Which operators carry a lower bound: 4 electrons in 5 orbitals of methylborane

Methylborane (CH₅B, SMILES CB). Bond lengths in Å: C–B 1.57; B–H7 1.17. We keep 4 electrons in 5 atom-centred combinations of RHF/6-31G orbitals, and freeze the other 12. They are 1 = sp(C→B), 2 = sp(B→C), 3 = sp(B→H7), 4 = s(H7), 5 = p(B).

Let a_p and b_p remove an up and a down electron from orbital p, and E_pq = a_p†a_q + b_p†b_q. Then H = Σ h_pq E_pq + ½ Σ (pq|rs) (E_pq E_rs − δ_qr E_ps) is defined by these rounded integrals, with h_pq = h_qp and (pq|rs) = (qp|rs) = (rs|pq). Any others are set to zero. That can drop small repulsion integrals, apart from their mean field, which we add to h. With that and the rounding, this H is only a model of the active space. Energies are in millihartree.
h11 = −1510, h22 = −1525, h33 = −1521, h44 = −1391, h55 = −1416, h12 = −448, h13 = −21, h14 = −41, h15 = 5, h23 = −109, h24 = −24, h25 = −4, h34 = −406
(11|11) = 799, (11|22) = 460, (11|33) = 335, (11|44) = 239, (11|55) = 341, (22|22) = 633, (22|33) = 520, (22|44) = 340, (22|55) = 484, (33|33) = 636, (33|44) = 462, (33|55) = 489, (44|44) = 854, (44|55) = 340, (55|55) = 481
(12|12) = 14, (13|13) = 5, (15|15) = 2, (23|23) = 55, (24|24) = 7, (25|25) = 55, (34|34) = 12, (35|35) = 60, (45|45) = 3
(11|12) = 10, (11|13) = −32, (11|14) = −2, (11|23) = 18, (11|24) = 15, (11|25) = −2, (11|34) = −11, (22|12) = 31, (22|13) = −2, (22|23) = 17, (22|24) = 19, (22|34) = −14, (33|12) = 4, (33|13) = 15, (33|23) = 19, (33|25) = −2, (33|34) = 9, (44|13) = 12, (44|23) = 19, (44|24) = −34, (44|34) = 8, (55|12) = 8, (55|13) = 6, (55|23) = 9, (55|24) = 8, (55|34) = −5
(12|23) = 5, (12|24) = 2, (13|23) = −3, (13|24) = −2, (15|35) = 2, (23|24) = −5, (23|34) = 5, (24|34) = −2, (25|35) = 30, (25|45) = 2, (35|45) = 3

E₀ is the lowest energy of this finite-basis H for 4 electrons with total spin 0. ⟨H⟩ is linear in the moments γ_pq = ⟨E_pq⟩ and Γ(pq|rs) = ⟨E_pq E_rs⟩ − δ_qr γ_ps, the spin-free one- and two-electron reduced density matrices (RDMs). As H is real, we can take the state to be real, with γ_pq = γ_qp and Γ(pq|rs) = Γ(rs|pq) = Γ(qp|sr). Minimizing ⟨H⟩ over all values of the moments that meet a chosen set of necessary conditions is a semidefinite program, and gives a lower bound (the variational 2-RDM method, or bootstrap).

Our operators are the excitations E_pq, the triplet excitations M_pq = √6 b_p†a_q, the singlet pairs S_pq = b_q a_p + b_p a_q, the triplet pairs T_pq = √6 a_q a_p, the hole pairs S† and T†, and c_p = √2 a_p and c†. The square roots only clear fractions. Averaging a state over all directions of its spin leaves γ and Γ unchanged, so we always do so, for trial states too. Then γ and Γ determine the averages of our operators' products. Normal ordering gives
⟨E_pq†E_rs⟩ = δ_pr γ_qs + Γ(qp|rs)
⟨M_pq†M_rs⟩ = 3δ_pr γ_qs − Γ(qp|rs) − 2Γ(qs|rp)
⟨S_pq†S_rs⟩ = Γ(pr|qs) + Γ(ps|qr)
⟨T_pq†T_rs⟩ = Γ(pr|qs) − Γ(ps|qr)
For holes, add 2δ_pq w_rs + 2δ_rs w_pq − δ_ps w_rq − δ_rq w_ps to each Γ(pq|rs), where w = δ − γ.

The N-representability conditions that we impose are:
- Sum rules, two for the number of electrons and one for the total spin: Σ γ_pp = 4, Σ_r Γ(pq|rr) = 3γ_pq and Σ_r Γ(pr|rq) = 0.
- Box bounds: 0 ≤ γ_pp ≤ 2, 0 ≤ Γ(pp|qq) ≤ 4, and any other γ is within ±1 and Γ within ±2.
- ⟨A†A⟩ ≥ 0 for each single operator A above.
- The square O†O has ⟨O†O⟩ ≥ 0 for every real combination O of the operators in a chosen basis, so that their moment matrix ⟨A†B⟩ is positive semidefinite. It has a block for each type of operator, and the constant 1 counts as type E. Complete blocks give the P (S, T), Q (S†, T†) and G (E, M) conditions.

This H is small enough to diagonalize, so we do that first. To make a trial state, we take the main kets of the exact lowest state, and optimize and round their amplitudes. This trial state, which we don't normalize, gives an upper bound. In its kets, pq creates the singlet pair a_p†b_q† + a_q†b_p†, and pp creates a_p†b_p†.
ψ = 200|11 34⟩ + 196|12 34⟩ + 172|11 33⟩ + 166|11 44⟩ + 166|12 44⟩ + 161|12 33⟩ + 137|22 34⟩ + 122|22 44⟩ + 110|22 33⟩ − 10|11 55⟩ − 10|12 55⟩ + 7|14 55⟩ − 7|22 55⟩ − 6|11 23⟩ − 6|34 55⟩ − 5|11 22⟩ − 5|13 44⟩ + 5|13 55⟩ + 5|14 23⟩ − 5|23 44⟩ + 5|24 55⟩ − 5|33 55⟩ − 5|44 55⟩ − 4|11 24⟩ − 4|33 44⟩ + 3|23 55⟩
Its energy is U ≈ −5050.600, and its correlation energy, counted from the determinant of its most occupied natural orbitals, is 24. The orbitals hold 1.16, 0.84, 0.99, 1.01 and 0.00 electrons. By the gap we mean U minus the lower bound, and by a gain or loss a rise or fall of the lower bound. We also use E₀ to judge our progress and decide when to stop.

We start with all 111 operators in the basis. The bound is then −5051.866, and the gap is 1.266. Adding the T1 and T2 conditions as well, ⟨O†O + OO†⟩ ≥ 0 for every cubic O, would leave 0.126. The question is which of our operators the bound needs, if we let the gap grow to a limit of about 6.3. Choices are made before rounding, and ties or very near ties are broken arbitrarily. Gains, losses and computed bounds follow from the rounded gaps, so a very small gain or loss shows as zero. Moments, matrix entries, weights and other diagnostics are each rounded from unrounded values, so they can disagree in the last digits, or show as zero when small. Numbers are computed in floating point unless they are called proved. Proved bounds are rounded outwards, and the windows between them come from the printed numbers, as do percentages. By the minimizer we mean the optimal moments, taken near their analytic centre if they aren't unique.

Leaving aside the smallest blocks:
block | operators | gap without it | gap with no other block
E | 26 | 10.39 | 48.9
M | 25 | 3.11 | 57.4
S | 15 | 3.43 | 960
S† | 15 | 2.090 | 930
T | 10 | 1.764 | 1993
T† | 10 | 1.266 | 2008

The dual solution is a certificate: it writes ⟨H⟩ as the bound plus nonnegative terms, such as weighted squares. A term's slack is its value in ψ, so the slacks add up to the gap and show where the bound, or ψ, falls short. In a tight certificate, an operator's square can therefore have a large weight only if the operator nearly annihilates ψ. A certificate's split into squares isn't unique, so squares that we quote in different places can come from different splits.

These are some of the certificate's main squares:
weight | operator | slack
187 | E11 − 0.68 E12 + 0.47 E21 − 0.53 + … | 0.10
133 | E44 − 0.67 E43 + 0.67 E34 − 0.6 E33 + … | 0.05
112 | M22 + 0.75 M33 + 0.67 M11 + 0.66 M44 + … | 0.03
62 | S12† + 0.79 S11† + 0.43 S22† + 0.18 S14† + … | 0.05
59 | S34† + 0.71 S44† + 0.47 S33† + 0.15 S14† + … | 0.05
43 | M43 + 0.75 M33 − 0.41 M44 − 0.39 M34 + … | 0.03
38 | M11 − 0.7 M12 + 0.62 M44 + 0.57 M33 + … | 0.02
The operator E11 − 1.2 E12 takes an electron from the antibonding combination of sp(C→B) and sp(B→C), φ1 − 1.2φ2 (where φ_p is orbital p), which holds only 0.012 electrons. So its square averages to only 0.046 in ψ, against 1.8 for E11 alone.
The operator E44 − E43 takes an electron from the antibonding combination of s(H7) and sp(B→H7), φ4 − φ3, which holds only 0.015 electrons. So its square averages to only 0.042 in ψ, against 1.4 for E44 alone.
The sum M11 + M22 is √6 times the spin-lowering operator of sp(C→B) and sp(B→C) together, whose spins largely cancel: its square averages to 0.004 in ψ, against 1.7 for M22 alone.

We first remove the whole of blocks T†, c and c†, which leaves a gap of 1.266. We then try removing each operator in turn, and drop E55, M15, M25, M35, M45, M53, M54, M55, S35, S45, S15†, S25†, S35†, S45†, T15, T25, T35 and T45, which add little. That leaves a gap of 1.282. From here we remove one operator at a time. Removing an operator is like adding an infinite ε to its diagonal entry in the moment matrix. As ε grows, the bound falls at the rate Z, the operator's diagonal entry in the certificate's Gram matrix. But Z shrinks as other operators take over, at first over the range r = −Z/(dZ/dε). So Zr is a rough guide to the loss. It is usually too low, and far too low if the others can't take over fully. One extra solve gives Z and r for every operator, from the interior-point solver's Hessian on the central path at a barrier weight of gap/200. The first time, we try every removal by solving again. After that we try the four with the least Zr, five at random, and those that lost least when last tried. We take the one that loses least, and the tables show it with a random sample of the others that we tried.

Next we remove these, with the gap after each: S23† → 1.291; M41 → 1.301; S13† → 1.312; M14 → 1.325; M24 → 1.333; E42 → 1.344; M31 → 1.352; T14 → 1.366.

With 65 operators left, the gap is 1.366. We try 10 removals, and show 6.
operator | Z | r | Zr | loss
E52 | 3.0 | 0.014 | 0.042 | 0.086
M43 | 44 | 0.0027 | 0.12 | 0.376
M52 | 0.22 | 0.083 | 0.018 | 0.051
S14 | 15 | 0.0085 | 0.13 | 0.253
S25 | 5.3 | 0.0015 | 0.008 | 0.030
S24† | 0.76 | 0.028 | 0.021 | 0.021
We remove S24†, which puts a singlet pair into sp(B→C) and s(H7).

Next we remove S15, which leaves a gap of 1.414.

With 63 operators left, the gap is 1.414. We try 9 removals, and show 8.
operator | Z | r | Zr | loss
E24 | 2.7 | 0.013 | 0.035 | 0.081
E31 | 1.3 | 0.015 | 0.020 | 0.029
E43 | 56 | 0.0050 | 0.28 | 0.367
E51 | 2.7 | 0.021 | 0.057 | 0.081
M32 | 0.71 | 0.050 | 0.036 | 0.063
M51 | 0.11 | 0.10 | 0.011 | 0.024
M52 | 0.17 | 0.077 | 0.013 | 0.035
S25 | 4.4 | 0.0018 | 0.008 | 0.026
We remove M51, which moves an electron from sp(C→B) to p(B) and flips its spin.
The new minimizer has Γ(24|45) = 0.009 (0.000 in ψ; coefficient 0 in ⟨H⟩). For A = M43, B = M44, C = M52 and D = M51,
⟨A†A⟩ = 3γ33 − 2Γ(33|44) − Γ(34|43) = 1.2223
⟨A†B⟩ = 3γ34 − 3Γ(34|44) = 1.46243, ⟨B†B⟩ = 3γ44 − 3Γ(44|44) = 1.7519
⟨A†C⟩ = −2Γ(23|45) − Γ(25|43) = −0.0120, ⟨B†C⟩ = −2Γ(24|45) − Γ(25|44) = −0.0224, ⟨C†C⟩ = 3γ22 − 2Γ(22|55) − Γ(25|52) = 2.522
⟨A†D⟩ = −2Γ(13|45) − Γ(15|43) = −0.0045, ⟨B†D⟩ = −2Γ(14|45) − Γ(15|44) = 0.0062, ⟨C†D⟩ = 3γ12 − 2Γ(12|55) − Γ(15|52) = 2.917, ⟨D†D⟩ = 3γ11 − 2Γ(11|55) − Γ(15|51) = 3.464
So O = A − 0.84B − 0.22C + 0.19D has ⟨O†O⟩ = −0.0019, against 0.0045 in ψ.

Next we remove S25, which leaves a gap of 1.444.

With 61 operators left, the gap is 1.444. We try 16 removals, and show 7.
operator | Z | r | Zr | loss
1 | 94 | 0.00067 | 0.063 | 0.130
E31 | 1.4 | 0.015 | 0.021 | 0.033
M32 | 0.67 | 0.050 | 0.034 | 0.057
M42 | 0.81 | 0.050 | 0.041 | 0.076
M52 | 0.0057 | 2.8 | 0.016 | 0.027
S11 | 46 | 0.0018 | 0.083 | 0.197
T24 | 1.8 | 0.040 | 0.072 | 0.150
We remove M52, which moves an electron from sp(B→C) to p(B) and flips its spin.

Next we remove E31, which leaves a gap of 1.502.

With 59 operators left, the gap is 1.502. We try 12 removals, and show 6.
operator | Z | r | Zr | loss
E11 | 157 | 0.0017 | 0.27 | 1.074
E24 | 2.7 | 0.013 | 0.035 | 0.073
E53 | 3.1 | 0.018 | 0.056 | 0.084
M32 | 0.85 | 0.058 | 0.049 | 0.102
M42 | 1.0 | 0.052 | 0.052 | 0.109
S22 | 31 | 0.0011 | 0.034 | 1.098
We remove E24, which moves an electron from s(H7) to sp(B→C). That makes S22 matter more: its loss rises from 1.098 to 1.93.
The new minimizer has Γ(14|25) = −0.014 (0.000 in ψ; coefficient 0 in ⟨H⟩) and Γ(14|15) = 0.008 (0.000 in ψ; coefficient 0 in ⟨H⟩). For A = E14, B = E24, C = E52 and D = E51,
⟨A†A⟩ = γ44 + Γ(14|41) = 0.4124
⟨A†B⟩ = Γ(14|42) = −0.4873, ⟨B†B⟩ = γ44 + Γ(24|42) = 0.5963
⟨A†C⟩ = Γ(14|25) = −0.0135, ⟨B†C⟩ = Γ(24|25) = 0, ⟨C†C⟩ = γ22 + Γ(25|52) = 0.8406
⟨A†D⟩ = Γ(14|15) = 0.0078, ⟨B†D⟩ = Γ(15|24) = 0, ⟨C†D⟩ = γ12 + Γ(15|52) = 0.9725, ⟨D†D⟩ = γ11 + Γ(15|51) = 1.1544
So O = A + 0.8B + 0.8C − 0.7D has ⟨O†O⟩ = −0.0037, against 0.027 in ψ.

With 58 operators left, the gap is 1.575. We try 15 removals, and show 6.
operator | Z | r | Zr | loss
E15 | 25 | 0.0031 | 0.078 | 0.636
E34 | 56 | 0.0074 | 0.41 | 0.489
E53 | 2.7 | 0.018 | 0.049 | 0.077
M42 | 1.6 | 0.065 | 0.10 | 0.396
S24 | 24 | 0.014 | 0.34 | 1.285
S33 | 25 | 0.0013 | 0.033 | 1.95
We remove E53, which moves an electron from sp(B→H7) to p(B).
The new minimizer has Γ(23|35) = −0.022 (0.000 in ψ; coefficient 0 in ⟨H⟩) and Γ(13|45) = 0.019 (0.000 in ψ; coefficient 0 in ⟨H⟩). For A = E13, B = E23, C = E53 and D = E54,
⟨A†A⟩ = γ33 + Γ(13|31) = 0.432
⟨A†B⟩ = Γ(13|32) = −0.485, ⟨B†B⟩ = γ33 + Γ(23|32) = 0.560
⟨A†C⟩ = Γ(13|35) = −0.012, ⟨B†C⟩ = Γ(23|35) = −0.022, ⟨C†C⟩ = γ33 + Γ(35|53) = 0.990
⟨A†D⟩ = Γ(13|45) = 0.019, ⟨B†D⟩ = Γ(23|45) = 0.003, ⟨C†D⟩ = γ34 + Γ(35|54) = 0.983, ⟨D†D⟩ = γ44 + Γ(45|54) = 1.005
So O = A + 0.9B + 0.8C − 0.8D has ⟨O†O⟩ = −0.054, against 0.032 in ψ.

Next we remove T13, which leaves a gap of 1.727.

With 56 operators left, the gap is 1.727. We try 10 removals, and show 5.
operator | Z | r | Zr | loss
E45 | 15 | 0.0037 | 0.056 | 0.125
S22 | 55 | 0.0016 | 0.088 | 2.02
S33 | 21 | 0.0013 | 0.027 | 11.72
T23 | 0.79 | 0.064 | 0.051 | 0.114
T24 | 0.50 | 0.056 | 0.028 | 0.048
We remove T24, which takes a triplet pair from sp(B→C) and s(H7).
The new minimizer has Γ(23|44) = −0.010 (−0.016 in ψ; coefficient 38 in ⟨H⟩, counting every term with this moment) and Γ(23|34) = −0.0221 (−0.0197 in ψ; coefficient 10 in ⟨H⟩). For A = T34, B = T23 and C = T24,
⟨A†A⟩ = Γ(33|44) − Γ(34|43) = 0.0004
⟨A†B⟩ = Γ(23|34) − Γ(24|33) = −0.0217, ⟨B†B⟩ = Γ(22|33) − Γ(23|32) = 1.246
⟨A†C⟩ = Γ(23|44) − Γ(24|43) = −0.0139, ⟨B†C⟩ = Γ(22|34) − Γ(23|42) = 1.241, ⟨C†C⟩ = Γ(22|44) − Γ(24|42) = 1.275
So O = A + 0.2B − 0.19C has ⟨O†O⟩ = −0.0014, against 0.0010 in ψ.

With 55 operators left, the gap is 1.775. We try 18 removals, and show 8.
operator | Z | r | Zr | loss
E23 | 22 | 0.021 | 0.46 | 0.849
E35 | 67 | 0.0081 | 0.54 | 1.212
E41 | 14 | 0.043 | 0.60 | 1.162
E45 | 15 | 0.0044 | 0.066 | 0.120
M21 | 25 | 0.0056 | 0.14 | 0.768
M22 | 82 | 0.0035 | 0.29 | 0.726
M42 | 1.8 | 0.063 | 0.11 | 0.952
T23 | 0.10 | 1.2 | 0.12 | 0.223
We remove E45, which moves an electron from p(B) to s(H7).
The new minimizer has Γ(14|54) = −0.51 (0.00 in ψ; coefficient 0 in ⟨H⟩), γ44 = 1.01, γ55 = 0.01, Γ(14|41) = −0.59 and Γ(45|54) = 0.00. For O = E45 + 0.7 E14,
⟨O†O⟩ = [γ55 + Γ(45|54)] + 0.49[γ44 + Γ(14|41)] + 1.4Γ(14|54) = 0.01 + 0.21 − 0.71 = −0.49, against 0.21 in ψ.

Next we remove these, with the gap after each: S14† → 2.018; T23 → 2.172.

With 52 operators left, the gap is 2.172. We try 13 removals, and show 6.
operator | Z | r | Zr | loss
E22 | 104 | 0.0042 | 0.44 | 1.71
E41 | 15 | 0.065 | 1.0 | 2.64
E54 | 0.34 | 0.56 | 0.19 | 0.284
M33 | 85 | 0.0039 | 0.33 | 0.272
S33 | 46 | 0.0015 | 0.069 | 12.56
S12† | 35 | 0.011 | 0.39 | 0.577
We remove M33, which flips the spin in sp(B→H7).
The new minimizer has Γ(13|32) = −0.4859 (−0.4834 in ψ; coefficient −6 in ⟨H⟩) and Γ(12|33) = 0.959 (0.963 in ψ; coefficient 8 in ⟨H⟩). For A = M34, B = M12, C = M33 and D = M21,
⟨A†A⟩ = 3γ44 − 2Γ(33|44) − Γ(34|43) = 1.2693
⟨A†B⟩ = −Γ(12|43) − 2Γ(13|42) = 0.0280, ⟨B†B⟩ = 3γ22 − 2Γ(11|22) − Γ(12|21) = 0.841
⟨A†C⟩ = 3γ34 − 3Γ(33|34) = 1.4859, ⟨B†C⟩ = −Γ(12|33) − 2Γ(13|32) = 0.0131, ⟨C†C⟩ = 3γ33 − 3Γ(33|33) = 1.744
⟨A†D⟩ = −Γ(12|34) − 2Γ(14|32) = −0.0311, ⟨B†D⟩ = −3Γ(12|12) = −1.2191, ⟨C†D⟩ = −Γ(12|33) − 2Γ(13|32) = 0.0131, ⟨D†D⟩ = 3γ11 − 2Γ(11|22) − Γ(12|21) = 1.782
So O = A + 0.9B − 0.9C + 0.63D has ⟨O†O⟩ = −0.012, against 0.0073 in ψ.

With 51 operators left, the gap is 2.444. We try 12 removals, and show 7.
operator | Z | r | Zr | loss
E54 | 0.32 | 0.57 | 0.18 | 0.276
M11 | 41 | 0.0066 | 0.27 | 0.360
M23 | 1.1 | 0.19 | 0.21 | 1.44
M32 | 0.79 | 0.086 | 0.068 | 0.68
S13 | 11 | 0.022 | 0.24 | 0.71
S33 | 15 | 0.0092 | 0.14 | 18.94
T34 | 76 | 0.00034 | 0.026 | 0.343
We remove E54, which moves an electron from s(H7) to p(B).
The new minimizer has Γ(25|53) = −0.005 (0.001 in ψ; coefficient 60 in ⟨H⟩). For A = E35, B = E25, C = E54 and D = E51,
⟨A†A⟩ = γ55 + Γ(35|53) = 0.0067
⟨A†B⟩ = Γ(25|53) = −0.0054, ⟨B†B⟩ = γ55 + Γ(25|52) = 0.0088
⟨A†C⟩ = Γ(35|45) = −0.046, ⟨B†C⟩ = Γ(25|45) = −0.030, ⟨C†C⟩ = γ44 + Γ(45|54) = 1.00
⟨A†D⟩ = Γ(15|35) = −0.034, ⟨B†D⟩ = Γ(15|25) = −0.024, ⟨C†D⟩ = γ14 + Γ(15|54) = 0.02, ⟨D†D⟩ = γ11 + Γ(15|51) = 1.15
So O = A + 0.8B + 0.07C + 0.04D has ⟨O†O⟩ = −0.0035, against 0.0036 in ψ.

With 50 operators left, the gap is 2.720. We try 12 removals, and show 7.
operator | Z | r | Zr | loss
E33 | 79 | 0.010 | 0.79 | 9.96
E43 | 51 | 0.010 | 0.51 | 3.28
E52 | 6.2 | 0.029 | 0.18 | 2.33
M11 | 38 | 0.0075 | 0.29 | 0.39
M42 | 0.71 | 0.075 | 0.053 | 0.84
S33 | 14 | 0.010 | 0.14 | 19.02
T12 | 53 | 0.00051 | 0.027 | 0.32
We remove T12, which takes a triplet pair from sp(C→B) and sp(B→C).
The new minimizer has Γ(13|24) = 0.034 (0.008 in ψ; coefficient −4 in ⟨H⟩), Γ(11|22) = 0.561, Γ(12|21) = 0.561, Γ(14|23) = 0.012, Γ(33|44) = 0.582 and Γ(34|43) = 0.582. For O = T12 − T34,
⟨O†O⟩ = [Γ(11|22) − Γ(12|21)] + [Γ(33|44) − Γ(34|43)] − 2[Γ(13|24) − Γ(14|23)] = 0.000 + 0.000 − 0.044 = −0.044, against 0.0008 in ψ.

Next we remove T34, which leaves a gap of 3.04.

With 48 operators left, the gap is 3.04. We try 11 removals, and show 8.
operator | Z | r | Zr | loss
E25 | 49 | 0.029 | 1.4 | 7.48
M11 | 33 | 0.0067 | 0.22 | 0.32
M32 | 0.83 | 0.095 | 0.079 | 0.54
M42 | 1.0 | 0.083 | 0.083 | 0.92
S33 | 15 | 0.0058 | 0.087 | 18.88
S44 | 119 | 0.0060 | 0.71 | 7.48
S11† | 28 | 0.011 | 0.31 | 0.30
S22† | 6.7 | 0.014 | 0.094 | 0.33
We remove S11†, which puts a singlet pair into sp(C→B). That makes E11 matter more: its loss rises from 9.23 to 21.69.
The new minimizer has Γ(13|24) = 0.05 (0.01 in ψ; coefficient −4 in ⟨H⟩) and Γ(13|14) = 0.012 (0.001 in ψ; coefficient 0 in ⟨H⟩). For A = S11†, B = S44†, C = S12† and D = S34†,
⟨A†A⟩ = 4 − 4γ11 + 2Γ(11|11) = 0.564
⟨A†B⟩ = 2Γ(14|14) = −0.022, ⟨B†B⟩ = 4 − 4γ44 + 2Γ(44|44) = 0.826
⟨A†C⟩ = −2γ12 + 2Γ(11|12) = −0.796, ⟨B†C⟩ = 2Γ(14|24) = 0.006, ⟨C†C⟩ = 2 − γ11 − γ22 + Γ(11|22) + Γ(12|21) = 1.124
⟨A†D⟩ = 2Γ(13|14) = 0.025, ⟨B†D⟩ = −2γ34 + 2Γ(34|44) = −0.975, ⟨C†D⟩ = Γ(13|24) + Γ(14|23) = 0.058, ⟨D†D⟩ = 2 − γ33 − γ44 + Γ(33|44) + Γ(34|43) = 1.169
So O = A − 0.8B + 0.7C − 0.7D has ⟨O†O⟩ = −0.054, against 0.0042 in ψ.

With 47 operators left, the gap is 3.34. We try 15 removals, and show 7.
operator | Z | r | Zr | loss
E32 | 8.7 | 0.023 | 0.20 | 2.45
M32 | 0.71 | 0.090 | 0.064 | 0.51
M42 | 0.84 | 0.084 | 0.071 | 0.95
S23 | 29 | 0.025 | 0.73 | 2.12
S33 | 16 | 0.0056 | 0.090 | 29.1
S12† | 9.2 | 0.015 | 0.14 | 0.49
S22† | 8.8 | 0.016 | 0.14 | 0.27
We remove S22†, which puts a singlet pair into sp(B→C).

Next we remove S12†, which leaves a gap of 3.95.

With 45 operators left, the gap is 3.95. We try 13 removals, and show 6.
operator | Z | r | Zr | loss
E13 | 19 | 0.046 | 0.87 | 9.23
E15 | 10 | 0.014 | 0.14 | 2.71
M12 | 46 | 0.012 | 0.55 | 1.48
M32 | 0.85 | 0.081 | 0.069 | 0.43
M44 | 61 | 0.018 | 1.1 | 1.26
S33† | 16 | 0.037 | 0.59 | 0.94
We remove M32, which moves an electron from sp(B→C) to sp(B→H7) and flips its spin.

With 44 operators left, the gap is 4.38. We try 18 removals, and show 8.
operator | Z | r | Zr | loss
1 | 219 | 0.0024 | 0.53 | 2.26
E15 | 10 | 0.011 | 0.11 | 2.55
E34 | 37 | 0.012 | 0.44 | 1.04
E44 | 134 | 0.0043 | 0.58 | 2.06
M11 | 36 | 0.024 | 0.86 | 1.32
M23 | 1.4 | 0.14 | 0.20 | 2.01
S14 | 13 | 0.016 | 0.21 | 3.04
S55† | 0.17 | 3.6 | 0.61 | 0.79
We remove S55†, which puts a singlet pair into p(B). That makes E44 matter more: its loss rises from 2.06 to 3.41.

Next we remove these, with the gap after each: S44† → 5.61; S33† → 5.61; S34† → 5.61.

Every removal that we try now would take the gap past our limit, so we stop. A check of all the removals shows that the cheapest, of S13, would raise it to 6.60. We end with these 40 operators, for which the bound is −5056.21 and the gap is 5.61:
Block E: all but E24, E31, E42, E45, E53, E54 and E55
Block M: M11, M12, M13, M21, M22, M23, M34, M42, M43, M44
Block S: all but S15, S25, S35 and S45

Losses don't add. Two operators that can stand in for each other lose more together than the sum, and two that need each other lose less. We try a random 40 of the 540 pairs that share an orbital or a block. These are the three that lose most relative to the sum, the two that lose least, and three more at random:
A | B | without A | without B | without both
E12 | S24 | 4.72 | 20.21 | 58.1
E25 | E32 | 16.85 | 9.46 | 24.15
E33 | S34 | 15.37 | 16.01 | 81.8
E34 | M44 | 2.70 | 12.88 | 137.9
M11 | M21 | 1.82 | 3.87 | 14.88
M11 | M34 | 1.82 | 2.59 | 3.77
M13 | M23 | 3.77 | 2.76 | 5.61
S13 | S44 | 0.99 | 38.7 | 40.0

The sum-of-squares certificate for the conditions that we chose, rounded to rational numbers and verified in exact arithmetic, proves E₀ ≥ −5056.21. These are some of its main squares:
weight | operator | slack
231 | E44 − 0.47 E22 − 0.37 E11 − 0.35 + … | 0.5
152 | M22 − 0.57 M21 + 0.25 M11 + 0.24 M44 + … | 0.1
149 | E11 − 0.54 E12 + 0.36 E21 − 0.54 + … | 0.3
132 | S44 − 0.7 S34 − 0.18 S33 − 0.13 S24 + … | 0.1
117 | M44 − 0.88 M43 + 0.31 M34 + 0.25 M11 + … | 0.1
97 | S22 − 0.65 S12 + 0.08 S33 − 0.07 S13 + … | 0.3
The sum E11 + E22 counts the electrons in sp(C→B) and sp(B→C) together, and that number fluctuates much less than its parts: its variance is 0.0023 in ψ, against 0.41 for E22 alone.

With the trial state, we have proved −5056.21 ≤ E₀ ≤ −5050.59, a window of 5.62, or 23% of ψ's correlation energy. Our earlier diagonalization gave E₀ ≈ −5050.72, so the lower bound is off by 5.49 and the upper by 0.13.